Certifying the spin gap of a 12-site piece of the triangular lattice in the Hubbard model

The sites, with one orbital each, lie on a triangular grid:

 1   2   3   4   5
   6       7       8
         9  10  11
                  12

The 15 nearest-neighbour bonds are 1–2–3–4–5, 9–10–11–12, 1–6, 2–6, 3–7, 4–7, 5–8, 7–9, 7–10 and 8–11. The Hamiltonian is H = −t Σ hᵢⱼ + U Σ nᵢ↑nᵢ↓, where hᵢⱼ = Σσ (c†ᵢσ cⱼσ + h.c.) hops along a bond. Here t = 1 and U = 1, so energies are in units of t.

For 11 electrons in this finite lattice model, E(S) is the lowest energy with total spin S. Which spin lies lowest, and by how much?

Bounds are rounded outwards (lower ones down, upper ones up). Gaps and percentages come from the rounded numbers.

The one-electron levels are −2.833, −2.127, −1.604, −1.406, −0.466, 0.263, 0.716, 1 (twice), 1.518, 1.836 and 2.103, so 11 free electrons leave an open shell, with one in the orbital at 0.263. Site by site, the frontier orbital is (0.23, −0.29, −0.39, 0.34, 0.25, 0.23, 0.05, −0.41, 0.11, −0.08, −0.14, 0.52) at 0.263. The table has the first four of the six possible spins.

S | multiplets | free electrons | E(S) ≤ (Lanczos vector)
1/2 | 339,768 | −16.61 | −14.248
3/2 | 283,140 | −15.43 | −13.313
5/2 | 94,380 | −13.02 | −11.264
7/2 | 13,728 | −10.42 | −9.037

The trial states suggest Δ = E(3/2) − E(1/2) ≈ 0.935, but a positive lower bound on Δ needs a lower bound on E(3/2) above −14.248. We minimize ⟨H⟩ over moments for which ⟨A†B⟩ is a positive semidefinite matrix, and verify the dual solution in interval arithmetic. The sector enters as ⟨A†Z⟩ = 0 for Z = Σnᵢ − 11 and the total Sᶻ − S and S⁺, which annihilate a multiplet's top state. Moments are averaged over the symmetry (1↔6). Rung 0 draws A and B from 1, cᵢσ, nᵢ, nᵢ↑nᵢ↓, cᵢ↑cᵢ↓ and the spins Sᵢ, and each later rung adds a family, all together with adjoints, spin-rotated images and i ↔ j.

rung | added | moments | seconds | E(1/2) ≥ | E(3/2) ≥ | Δ ≥ | Δ ≤
0 | – | 758 and 758 | 0.8 | −16.527 | −15.418 | −1.170 | 3.214
1 | nᵢ↓cᵢ↑ on the 12 sites | 1092 and 1092 | 1.8 | −14.435 | −13.478 | 0.770 | 1.122
2 | Sᶻᵢcⱼ↑ + S⁻ᵢcⱼ↓ on the 15 bonds | 2756 and 2756 | 16 | −14.321 | −13.393 | 0.855 | 1.008

Rung 1 is the first to prove Δ > 0, and the last bracket is 16% as wide as the expected gap. For the other spins, rung 0 without the condition on S⁺ gives E(S) ≥ −13.018 for all S ≥ 5/2. So the ground state is a doublet, and these bounds put every other spin at least 0.855 higher. The differences of each rung's two lower bounds, 0.957 and 0.928 from rung 1 on, are only estimates. At rung 1, a rotation-invariant mixture with only ⟨S²⟩ ≥ 15/4 has 580 moments and gives E(3/2) ≥ −14.545, a loss of 1.067. Keeping Sᶻ = 3/2 but dropping the condition on S⁺ gives −13.478, with no loss at these digits.

Some uncertified moments at rung 2, beside the symmetry-averaged trial states', are:

moment | S = 1/2, optimum | S = 1/2, trial | S = 3/2, optimum | S = 3/2, trial
⟨Sᶻ₁⟩ | 0.026 | 0.027 | 0.058 | 0.050
⟨Sᶻ₂⟩ | 0.056 | 0.060 | 0.095 | 0.093
⟨Sᶻ₃⟩ | 0.065 | 0.067 | 0.171 | 0.176
⟨Sᶻ₄⟩ | 0.066 | 0.072 | 0.102 | 0.102
⟨Sᶻ₅⟩ | 0.008 | 0.002 | 0.113 | 0.105
⟨Sᶻ₇⟩ | −0.001 | −0.002 | −0.006 | −0.014
⟨Sᶻ₈⟩ | 0.087 | 0.097 | 0.130 | 0.125
⟨Sᶻ₉⟩ | 0.004 | −0.009 | 0.252 | 0.271
⟨h₁₂⟩ | 1.007 | 1.001 | 0.998 | 1.005
⟨h₁₆⟩ | 1.492 | 1.505 | 1.442 | 1.469
⟨h₂₃⟩ | 1.046 | 1.058 | 0.966 | 0.963
⟨h₃₄⟩ | 0.968 | 0.968 | 0.877 | 0.870
⟨h₃₇⟩ | 0.883 | 0.881 | 0.867 | 0.867
⟨h₄₅⟩ | 1.137 | 1.140 | 1.100 | 1.113
⟨h₄₇⟩ | 0.915 | 0.918 | 0.941 | 0.941
⟨h₅₈⟩ | 1.361 | 1.370 | 1.206 | 1.238
electrons per orbital at −0.466 | 1.929 | 1.965 | 1.043 | 1.005
electrons per orbital at 0.263 | 0.990 | 1.003 | 0.995 | 0.998
electrons per orbital at 0.716 | 0.068 | 0.025 | 0.931 | 0.996
electrons per orbital at 1.000 | 0.019 | 0.013 | 0.043 | 0.012
electrons per orbital at 1.518 | 0.008 | 0.010 | 0.015 | 0.012

For other values of U the first rungs give these lower bounds on Δ.

U | E(1/2) ≤ | E(3/2) ≤ | difference | rung 1 | rung 2
−8 | −46.575 | −40.949 | 5.626 | 3.346 | 4.003
−2 | −22.427 | −20.553 | 1.874 | 1.284 | 1.423
2 | −12.269 | −11.517 | 0.752 | 0.225 | 0.511
4 | −9.431 | −8.893 | 0.538 | −0.719 | −0.023
8 | −6.677 | −6.352 | 0.325 | −1.407 | −0.437
16 | −4.852 | −4.683 | 0.169 | −1.500 | −0.534